Replacing the long-range repulsion in an 11-dot piece of the triangular lattice by a short-range lower bound

The dots, with one orbital each, lie on a triangular grid:

     1
   2   3   4
 5   6       7   8
   9      10  11

The 16 nearest-neighbour bonds are 1–2–3–4, 5–6, 7–8, 10–11, 1–3, 2–5, 2–6, 3–6, 4–7, 5–9, 6–9, 7–10, 7–11 and 8–11. The Hamiltonian is H = −t Σ hᵢⱼ + U Σ nᵢ↑nᵢ↓ + Σ Vᵢⱼnᵢnⱼ, where hᵢⱼ = Σσ (c†ᵢσ cⱼσ + h.c.) hops along a bond. Here t = 1 and U = 8, so energies are in units of t. The last sum has each pair of dots once. At r spacings apart, Vᵢⱼ is 1.6/r rounded to 0.01.

E₀ is the lowest energy of this finite extended Hubbard model with four electrons. How much of the repulsion can a short-range model keep, while staying below it as an operator?

Bounds are rounded outwards (lower ones down, upper ones up), and the uniform repulsion W is rounded down. Errors come from the printed numbers.

Up to one-body terms the repulsion is ½Σᵢⱼ Vᵢⱼnᵢnⱼ, with Vᵢᵢ = U. Some of its rows are:
dot 1: 8.00, 1.60, 1.60, 0.92, 0.80, 0.92, 0.60, 0.46, 0.60, 0.53, 0.44
dot 2: 1.60, 8.00, 1.60, 0.80, 1.60, 1.60, 0.60, 0.44, 0.92, 0.60, 0.46
dot 3: 1.60, 1.60, 8.00, 1.60, 0.92, 1.60, 0.92, 0.60, 0.80, 0.80, 0.60
dot 4: 0.92, 0.80, 1.60, 8.00, 0.60, 0.92, 1.60, 0.92, 0.60, 0.92, 0.80
dot 5: 0.80, 1.60, 0.92, 0.60, 8.00, 1.60, 0.53, 0.40, 1.60, 0.60, 0.44
dot 6: 0.92, 1.60, 1.60, 0.92, 1.60, 8.00, 0.80, 0.53, 1.60, 0.92, 0.60

Put xᵢ = nᵢ − ρᵢ, with ρ = (0.25, 0.42, 0.32, 0.17, 0.37, 0.37, 0.52, 0.45, 0.25, 0.36, 0.52) rounded from the density of H's numerical ground state, so that Σxᵢ = 0; all eigenvalues below are on such neutral vectors. If V − W is positive semidefinite on them, dropping ½x·(V − W)x can only lower the energy. This is Onsager's argument, and it leaves the repulsion W and a one-body potential. The simpler model's ground state, tried in the full H, also gives an upper bound. A uniform on-site W can be as large as V's least eigenvalue, 5.836, whose charge pattern is (0.18, 0.05, −0.62, 0.44, −0.14, 0.42, −0.40, 0.08, −0.15, 0.10, 0.04). With W = 5.83, the dropped term's mean in H's numerical ground state is spread over V's eigenvectors as follows.

eigenvalue v | ⟨x²⟩ along it | ½(v − 5.83)⟨x²⟩
5.836 | 0.3012 | 0.001
5.921 | 0.3296 | 0.015
6.010 | 0.3832 | 0.034
6.194 | 0.3606 | 0.066
6.527 | 0.2998 | 0.104
6.605 | 0.2654 | 0.103
7.061 | 0.2819 | 0.174
7.324 | 0.2218 | 0.166
8.471 | 0.1711 | 0.226
10.560 | 0.0264 | 0.062

A small semidefinite program then chooses, for each of three ranges, a W that is positive semidefinite on neutral vectors and makes that mean nearly least, and V − W ⪰ 0 is checked exactly after rounding. The longest-ranged W is not shown. The table has each entry where some W isn't 0.

dot or pair | V | W on-site | W up to one bond
1 | 8.00 | 6.25 | 7.06
2 | 8.00 | 5.57 | 6.76
3 | 8.00 | 5.63 | 6.74
4 | 8.00 | 5.91 | 6.57
5 | 8.00 | 6.23 | 6.97
6 | 8.00 | 5.88 | 6.65
7 | 8.00 | 5.84 | 6.82
8 | 8.00 | 6.02 | 7.06
9 | 8.00 | 5.95 | 7.05
10 | 8.00 | 5.94 | 6.73
11 | 8.00 | 6.15 | 7.19
1–2 | 1.60 | 0 | 0.64
1–3 | 1.60 | 0 | 0.63
2–3 | 1.60 | 0 | 0.52
2–5 | 1.60 | 0 | 0.51
2–6 | 1.60 | 0 | 0.44
3–4 | 1.60 | 0 | 0.53
3–6 | 1.60 | 0 | 0.44
4–7 | 1.60 | 0 | 0.51
5–6 | 1.60 | 0 | 0.56
5–9 | 1.60 | 0 | 0.75
6–9 | 1.60 | 0 | 0.55
7–8 | 1.60 | 0 | 0.65
7–10 | 1.60 | 0 | 0.51
7–11 | 1.60 | 0 | 0.71
8–11 | 1.60 | 0 | 0.78
10–11 | 1.60 | 0 | 0.65

Each interacting model's energy is certified by Cholesky factorization in every spin sector, in about 0.9 s. The best determinant found, which breaks spin symmetry with |n↑ − n↓| up to 0.31, gives −3.958, which is 1.099 above the last row's upper bound. Errors are measured from that bound, as shares of this correlation energy.

W | largest eigenvalue of V − W | dropped term's mean in H's state | Σ⟨nᵢ↑nᵢ↓⟩ in the simpler model | E₀ ≥ | E₀ ≤ | lower bound's error
none (Hartree) | 10.56 | 8.649 | 0.50 | −15.154 | −0.439 | 919%
uniform on-site | 4.73 | 0.951 | 0.12 | −6.064 | −4.985 | 92%
on-site | 4.61 | 0.809 | 0.12 | −5.920 | −4.989 | 79%
up to one bond | 1.98 | 0.199 | 0.11 | −5.262 | −5.052 | 19%
up to two bonds | 0.53 | 0.097 | 0.11 | −5.156 | −5.056 | 9.0%
all of V | 0.00 | 0.000 | 0.11 | −5.058 | −5.057 | –

Cutting V off in the fluctuations x, while keeping the one-body potential, isn't safe. Taking U alone or U and the bonds' Vᵢⱼ as W leaves least eigenvalues of −2.16 and −2.25 in V − W, and gives energies of about −3.182 and −4.869, both above E₀.